The order of the low levels of Li₂⁴⁺ beside two charges −1/2 (centred triangle, R = 0.8 bohr)

Two electrons move in the continuum around fixed point charges: Li(1), Li(2) and X(2) form an equilateral triangle, at a distance R from X(1) at its centre, where R = 0.8. In atomic units Ĥ = h₁ + h₂ + 1/r₁₂, with h = −∇²/2 + (1/2)/r_X(1) − 3/r_Li(1) − 3/r_Li(2) + (1/2)/r_X(2). Energies omit the Coulomb energy among the centres, −2·(3/2)/0.8 + (1/4)/0.8 − 2·(3/2)/1.3856 + 9/1.3856 ≈ 0.893. The point group is C2v, with X(1) at (0, 0, 0.29), Li(1) at (0, 0.69, −0.11), Li(2) at (0, −0.69, −0.11) and X(2) at (0, 0, 1.09). Levels are numbered 1¹A₁, 2¹A₁, … in each sector. How much of their order can be proved?

Bounds are rounded outwards (lower ones down, upper ones up). Gaps come from the printed numbers.

The states of h below −1.09 are counted by the eigenvalues above 1 of its Birman–Schwinger kernel. Expanding that in 1540 Sturmians, with a bound on the rest, shows that eigenvalue number 14 is at most 0.959, so there are only 13: 6×a₁ + 3×b₂ + 3×b₁ + a₂. Gaussian orbitals |i⟩ approximate those, and 3×a₁ + 2×b₂ + a₂ + b₁ more allow for correlation. Bounds on their residuals prove h ≥ Σ eᵢ|i⟩⟨i| − 1.09(1 − P), where P projects on all 20. These are the main ones used below, with their radius about the centre of |charge|, their mean inverse distance from each kind of centre (which shows where they sit) and their e:

orbital | √⟨r²⟩ | ⟨1/r_X(1)⟩ | ⟨1/r_Li(1)⟩ | ⟨1/r_X(2)⟩ | e
1a₁ | 0.850 | 1.29 | 1.82 | 0.73 | −6.010
1b₂ | 0.933 | 1.14 | 1.95 | 0.70 | −5.313
1b₁ | 1.49 | 0.80 | 0.79 | 0.59 | −2.382
2a₁ | 1.57 | 0.76 | 0.80 | 0.57 | −2.330
3a₁ | 2.1 | 0.63 | 0.66 | 0.54 | −1.958
2b₂ | 2.3 | 0.51 | 0.63 | 0.41 | −1.709

Without repulsion a configuration has its bare energy, the sum of its e. A state with an electron outside P is only known to lie above −6.010 − 1.09 = −7.100, a ceiling on every bound from these orbitals. Bazley's projection restores part of the repulsion: by Cauchy–Schwarz, 1/r₁₂ is at least the operator that is (Q r₁₂ Q)⁻¹ on a set Q of configurations and 0 elsewhere, so that replacement lowers every level. Here Q holds all 400 products, and the true Ĥ in the same space gives upper bounds (13 s). Each gap is relative to the level's distance below the one-electron ion at −6.009.

level | leading configuration (uncertified) | its bare energy | lower | upper | gap
1¹A₁ | (1a₁)² 89% | −6.010 − 6.010 = −12.020 | −10.975 | −10.931 | 0.89%
1³B₂ | 1a₁ 1b₂ over 99% | −6.010 − 5.313 = −11.323 | −10.616 | −10.603 | 0.28%
1¹B₂ | 1a₁ 1b₂ 97% | −6.010 − 5.313 = −11.323 | −9.745 | −9.552 | 5.4%
2¹A₁ | (1b₂)² 86% | −5.313 − 5.313 = −10.626 | −9.361 | −9.202 | 5.0%
1³B₁ | 1a₁ 1b₁ 97% | −6.010 − 2.382 = −8.392 | −7.728 | −7.707 | 1.2%
1³A₁ | 1a₁ 2a₁ 95% | −6.010 − 2.330 = −8.340 | −7.687 | −7.666 | 1.3%
1¹B₁ | 1a₁ 1b₁ 95% | −6.010 − 2.382 = −8.392 | −7.660 | −7.622 | 2.4%
3¹A₁ | 1a₁ 2a₁ 90% | −6.010 − 2.330 = −8.340 | −7.620 | −7.577 | 2.7%
2³A₁ | 1a₁ 3a₁ 95% | −6.010 − 1.958 = −7.968 | −7.446 | −7.420 | 1.8%
4¹A₁ | 1a₁ 3a₁ 91% | −6.010 − 1.958 = −7.968 | −7.403 | −7.353 | 3.7%
2³B₂ | 1a₁ 2b₂ 94% | −6.010 − 1.709 = −7.719 | −7.250 | −7.225 | 2.1%
2¹B₂ | 1a₁ 2b₂ 84% | −6.010 − 1.709 = −7.719 | −7.240 | −7.207 | 2.8%

The same calculation puts every other level at −7.163 or above, so exactly 7·1 + 5·3 = 22 states lie lower, counting each level's spin and spatial degeneracy. The proved order is 1¹A₁ < 1³B₂ < 1¹B₂ < 2¹A₁ < 1³B₁ < 1³A₁ < 1¹B₁ < 3¹A₁ < 2³A₁ < 4¹A₁ < {2³B₂, 2¹B₂}, with overlapping enclosures in braces. Repulsion puts 1³A₁ below 1¹B₁, although 1a₁ 2a₁ starts 0.052 above 1a₁ 1b₁.

Separate Temple–Lehmann bounds with correlated Gaussians narrow 1¹A₁ to [−10.9349447, −10.9349089], 1³B₂ to [−10.60473535, −10.60472738] and 1¹B₂ to [−9.5729691, −9.5729417].

Where one configuration makes up at least half of both a triplet and a singlet of the same symmetry, the best of these enclosures test Hund's rule. The means are those of the pure configuration in each spin:

configuration | levels | ⟨r₁₂⟩ | ⟨1/r₁₂⟩ | singlet − triplet | lower level
1a₁ 1b₂ | 1³B₂, 1¹B₂ | 1.51, 0.720 | 0.726, 1.90 | [1.03175828, 1.03179365] | triplet
1a₁ 1b₁ | 1³B₁, 1¹B₁ | 1.64, 1.51 | 0.718, 0.848 | [0.047, 0.106] | triplet
1a₁ 2a₁ | 1³A₁, 3¹A₁ | 1.65, 1.54 | 0.712, 0.846 | [0.046, 0.110] | triplet
1a₁ 3a₁ | 2³A₁, 4¹A₁ | 2.08, 2.04 | 0.574, 0.672 | [0.017, 0.093] | triplet
1a₁ 2b₂ | 2³B₂, 2¹B₂ | 2.29, 2.27 | 0.526, 0.592 | [−0.015, 0.043] | undecided